Slowest relaxation of a stirred mixture of 3 species

N particles react by
2A ⇌ A + B, k = 1 forward, 1 back
2A ⇌ 2C, k = 1 forward, 1 back
A + B ⇌ B + C, k = 1 forward, 1 back
A + B ⇌ 2C, k = 1 forward, 1 back
2B ⇌ 2C, k = 1 forward, 1 back
at rates k·nn′/N, or k·n(n − 1)/N for like reactants. Bound the master equation's least nonzero decay rate Δ, over all compositions, as N → ∞.

All bounds are rounded outwards (lower ones down, upper ones up). The percentage width comes from the printed bounds.

Write dp/dt = −Hp/N. Detailed balance holds at A:B:C = 1:1:1, so H is similar to a sum of positive terms hᵢⱼ, one for each pair of particles. Two particles: H = [[4,−1,0,0,−2], [−2,3,0,−1,−2], [0,0,2,0,−2], [0,−1,0,1,0], [−2,−1,−2,0,6]] on AA,AB,BB,BC,CC; and H = 0 on any other pair. So a pair term has norm at most 7.838.

Upper bounds. The fractions obey a′ = −3a² − ab + bc + 3c², b′ = a² − 2ab − 2b² + 3c², c′ = 2a² + 3ab + 2b² − bc − 6c². Near an equilibrium, linear observables are eigenfunctions up to an error of order 1/√N, so each nonzero eigenvalue x of the linearized dynamics is at least Δ. Its matrix is minus the Jacobian. For example, by composition A:B:C,
1:1:1 has [[7,0,−7], [0,6,−6], [−7,−6,13]]/3, x(3x² − 26x + 42) = 0, so Δ ≤ (13 − √43)/3 ≤ 2.1476.

Lower bounds. H² sums products of pair terms that coincide (≥ 0), share one particle (T) or are disjoint (R ≥ 0). If T + tR ≥ κH for n particles and some fixed t, averaging over the n-subsets of N particles gives T + tR(n − 3)/(N − 3) ≥ κH(N − 2)/(n − 2). For large N the left side is at most H², so Δ ≥ κ/(n − 2). For n = 3, κ is the least generalized eigenvalue away from the zero mode. On the class of connected states on which H acts:
AAA,AAB,AAC,ABB,ABC,ACC,BBB,BBC,BCC,CCC: H = [[12,−2,0,0,0,−2,0,0,0,0], [−6,10,0,−2,−1,−2,0,0,−2,0], [0,0,4,0,−1,0,0,0,0,−6], [0,−2,0,8,0,−2,0,−2,−2,0], [0,−2,−2,0,4,0,0,0,−2,−6], [−6,−2,0,−2,0,6,0,0,0,0], [0,0,0,0,0,0,6,0,−2,0], [0,0,0,−2,0,0,0,4,0,−6], [0,−2,0,−2,−1,0,−6,0,8,0], [0,0,−2,0,−1,0,0,−2,0,18]], T = [[102,−30,0,4,1,−14,0,0,4,0], [−90,76,2,−22,−8,−2,0,2,−12,6], [0,2,8,0,3,0,0,8,0,−72], [12,−22,0,44,4,−8,0,−16,−14,12], [6,−16,6,8,12,2,12,8,−12,−78], [−42,−2,0,−8,1,10,0,4,8,0], [0,0,0,0,2,0,24,0,−12,0], [0,2,8,−16,4,4,0,20,2,−84], [12,−12,0,−14,−6,8,−36,2,36,0], [0,2,−24,4,−13,0,0,−28,0,216]], κ = −1.424
That proves nothing.

Lower bounds on Δ as n grows. Knabe's version uses only the n-particle gap ε and the pair term's norm, and the other columns are κ/(n − 2):
n | largest matrix | gap ε of H ≥ | Knabe (ε − 7.838)/(n − 2) | t = 0 | t = 1 | t = 100 | seconds
3 | 10 | 1.923 | none | fails (≈ −1.4) | fails (≈ −1.4) | fails (≈ −1.4) | 0.02
4 | 15 | 4.121 | none | fails (≈ −0.44) | 0.834 | 2.075 | 0.03
5 | 21 | 7.043 | none | 0.615 | 1.61 | 2.133 | 0.03
7 | 36 | 12.31 | 0.8944 | 1.01 | 1.83 | 2.1407 | 0.03
10 | 66 | 18.78 | 1.36 | 1.20 | 1.95 | 2.1436 | 0.04
15 | 136 | 29.53 | 1.66 | 1.31 | 2.02 | 2.1452 | 0.09
25 | 351 | 51.02 | 1.87 | 1.38 | 2.079 | 2.1462 | 0.7

So 2.1462 ≤ Δ ≤ 2.1476, a width of 0.065% of the upper bound. A worst state (uncertified) at n = 25, t = 100 has mean composition 34:34:32%, against 33:33:33% (100% in all before rounding) for the best equilibrium above.